CH₃ torsion in 1-methyl-1,2,3-triazole: the A–E splitting

The CH₃ group of 1-methyl-1,2,3-triazole (SMILES Cn1ccnn1) turns about its C–N bond. In cm⁻¹, on 2π-periodic functions,

H = −5.54 d²/dφ² + V, V = 109(1 − cos 3φ)/2 − 12(1 − cos 6φ)/2.

V was fitted to MP2/def2-TZVP energies along a relaxed scan, and F = 5.54 comes from the reduced moment of inertia; the rounded numbers define H.

H mixes the waves exp(imφ) only within a class of m modulo 3. Let E_A and E_E be the lowest levels for m ≡ 0 and m ≡ 1, and bound δ = E_E − E_A. All claims are about this model, not about experiment.

Bounds, including derived ones, are rounded outwards (lower ones down, upper ones up). Widths, ratios and the difference of two Ritz values come from the printed numbers.

With c = cos 3φ, V = 42.5 − 54.5c + 12c² ≥ 0. The positive function exp(bc) has local energy Hψ/ψ = V + 49.86(bc − b²(1 − c²)). At b = 0.5 that is 30.035 − 29.57c + 24.465c², least at c = 0.604, so by Barta's inequality both levels are at least 21.09.

In plane waves the diagonal is 5.54m² + 48.5, and m is coupled to m ± 3 by −27.25 and to m ± 6 by 3. For E_E keep the 3 waves m = −2, 1, 4, whose diagonal entries are 70.66, 54.04, 137.14. The lowest eigenvector of this block is about (0.535, 0.822, 0.194), and gives E_E ≤ 29.88.

Since V ≥ 0 and E_E ≤ 29.9, on the omitted waves H − E_E is at least the diagonal matrix 5.54m² − 29.9, which is 108.6 at m = −5, 241.56 at m = 7, 324.66 at m = −8 and 524.1 at m = 10, and larger beyond. Eliminating them (a Schur complement) therefore takes at most Σₘ H_am H_mb/(5.54m² − 29.9) from the block, as a matrix in a and b. The corners lose 27.25²/108.6 + 3²/324.66 = 6.8653 at m = −2 and 27.25²/241.56 + 3²/524.1 = 3.0912 at m = 4; the off-diagonal entries beside them lose −0.753 and −0.338, and the diagonal loses 0.120 at m = 1. With 28.34 subtracted from its diagonal, the lowered block has the positive pivots 35.45, 5.777, 0.11. So E_E ≥ 28.34.

Keeping more waves of least |m| in each class gives:

waves | E_A | E_E | δ | width/final δ | time
1 | [−1044, 49] | ≤ 54.1 | no bound | – | 2 ms
3 | [27.707, 28.201] | [28.34, 29.88] | [0.1, 2.2] | 2.0 | 8 ms
5 | [27.82404, 27.82426] | [28.8571, 28.8583] | [1.0328, 1.0343] | 0.0015 | 20 ms
7 | [27.824058, 27.824085] | [28.857276, 28.857345] | [1.033191, 1.033287] | 9.3×10⁻⁵ | 30 ms

With 1 wave the omitted floor, 22.16 at |m| = 2, is not above the rounded upper bound 54.1, so E_E has no Schur bound. Barta's bound misses E_A by 6.7, or 6.5 times δ, and the Schur bound overtakes it with 3 waves. The two levels' brackets separate with 3 waves. The difference of two Ritz values is no bound: with 1 wave it is 5.1. For 1-methyl-1,2,3-triazole the splitting is 30.974 to 30.978 GHz, 0.186 of the free rotor's value 5.54 cm⁻¹.

Changing one thing at a time:

change | waves | E_A | δ | lower end/1.033191
CD₃ (F = 2.94) | 9 | [20.837, 20.838] | [0.1172, 0.1173] | 0.113
CT₃ (F = 2.07) | 11 | [17.532, 17.533] | [0.02543, 0.02544] | 0.0246
cos 6φ term dropped | 7 | [32.737, 32.738] | [0.946552, 0.946625] | 0.916
coefficient 109 lowered to 93 | 7 | [24.558, 24.559] | [1.389, 1.390] | 1.34
coefficient 109 raised to 130 | 9 | [31.682, 31.683] | [0.7072, 0.7073] | 0.684

Without the term in cos 6φ H is Mathieu's operator with q = 109/49.86 ≈ 2.18612. The deep-well formula 299.16·√(2/π)·q^(3/4)·exp(−4√q) gives 1.159, which is 1.22 times the certified 0.946552.

Gaps and ratios use the printed bounds unless stated. Intermediate decimals and uncertified values are each rounded from full precision. The final splitting is the row with 7 waves.